⁷Li in the p3/2–p1/2 shell model with a Gaussian force, spin 5/2

⁷Li is modelled as one proton and two neutrons outside an inert ⁴He core, in the finite basis of the orbits 0p3/2 and 0p1/2 at ε = 0 and 3 MeV. They interact only through the force v exp(−r₁₂²/(0.6 b)²), for oscillator orbitals of length b, with v = −60, −60, 12 and 12 MeV in triplet-even, singlet-even, triplet-odd and singlet-odd states. Bound E, the lowest of the 5 levels with spin I = 5/2.

Bounds are rounded outwards (lower ones down, upper ones up). Gaps come from the printed numbers, and each set of other percentages is rounded to sum to 100%, counting any unlisted rest.

Diagonal elements of the interaction V, in MeV:
p3/2–p3/2, J = 0…3: −2.47, −1.47, −0.54, −1.83
p3/2–p1/2, J = 1, 2: −2.54, −1.83 (T = 0) and 0.11, −1.18 (T = 1)
p1/2–p1/2, J = 0, 1: −1.18, −1.47
Between J = 0 pairs in p3/2, p1/2, V ≈ [−2.47, −1.82; −1.82, −1.18].

Average over all determinants of protons (p3/2)¹, neutrons (p3/2)². Pair counts times means of the unrounded V, isospin 0 then 1, are 1.25·(−1.720) + 1.75·(−0.859) for p3/2–p3/2. With Σε = 0, this centroid, taken without regard to spin, is −3.65.

H is the sum over 3 pairs of V + (ε₁ + ε₂)/2, whose lowest eigenvalues, with their (J, T), are at least −3.136 (0, 1), −2.930 (1, 0), −1.829 (3, 0) and −1.119 (2, 1). So E ≥ 3·(−3.136) ≥ −9.41.

Minimizing ⟨H⟩ over two-body density matrices that obey necessary conditions gives a lower bound. Coupled to good angular momentum, the matrix has 15 entries, with ⟨I²⟩ = 35/4 (which fixes the spin only on average) and ⟨T²⟩ ≥ 3/4. D, Q and G require ⟨O†O⟩ ≥ 0 for O = aa, a†a† and a†a, and T1 and T2 require ⟨O†O + OO†⟩ ≥ 0 for a†a†a† and a†a†a, in blocks labelled by the rank and isospin of O. Where a row's optimum clearly violates a block not yet imposed, one is named.
conditions | blocks, largest size | E ≥ | gap | violated eigenvalue | time
D | 6, 3 | −7.00 | 94% | G(1, 0): −0.043 | 10 ms
DQ | 12, 3 | −7.00 | 94% | G(1, 0): −0.043 | 20 ms
DG | 14, 4 | −6.67 | 85% | T2(3/2, 1/2): −0.10 | 20 ms
DQG | 20, 4 | −6.67 | 85% | T2(3/2, 1/2): −0.10 | 20 ms
+T1 | 27, 5 | −6.63 | 84% | T2(3/2, 1/2): −0.089 | 30 ms
+T2 | 36, 17 | −6.35 | 77% | – | 70 ms
From above, diagonalization (7 states, 10 ms) gives −3.47. So −6.35 ≤ E ≤ −3.47 MeV, with the lower bound from the +T2 row, whose own certificate isn't printed. Gaps to that upper bound are shares of 3.75 MeV, the depth of V's lowest eigenvalue.

In the trial state, the DQG certificate's squares make up its gap of 3.20 MeV (D 72%, G 28%). Of its 8 G blocks, this matters most. Listed, from unrounded values, are the lowest eigenvalue at the DQ optimum, the MeV lost if the block is dropped, its squares' value in the trial state, and the main transitions in its leading square.
block | eigenvalue | loss | value | transitions
(1, 0) | −0.04 | 0.22 | 0.91 | 69% p1/2→p3/2, 22% p1/2→p1/2, 8% p3/2→p1/2

The orbits' occupations (uncertified), and the number of pairs in the fullest J = 0 isotriplet:
optimum | p3/2 | p1/2 | pairs
DQ | 2.75 | 0.25 | 1.29
DQG | 2.81 | 0.19 | 1.18
+T1 | 2.75 | 0.25 | 1.16
+T2 | 2.77 | 0.23 | 0.85
diagonalization | 2.92 | 0.08 | 0

The lowest level of each of these spins, with the same H, has these two lower bounds and upper bound:
I | DQG | +T2 | E ≤
1/2 | −7.72 | −7.64 | −6.06
3/2 | −7.59 | −7.44 | −7.07
5/2 | −6.67 | −6.35 | −3.47
7/2 | −4.41 | −4.25 | −4.23
These figures can't order I = 1/2 against I = 3/2. Above the I = 3/2 level, I = 7/2 lies at 2.82 to 3.21 and I = 5/2 lies at 0.72 to 3.97 MeV. A mixture of the I = 3/2 and 7/2 trial states has the same ⟨I²⟩ as I = 5/2 and an energy of at most −5.88, so no further positivity condition could lift that spin's bound above that energy.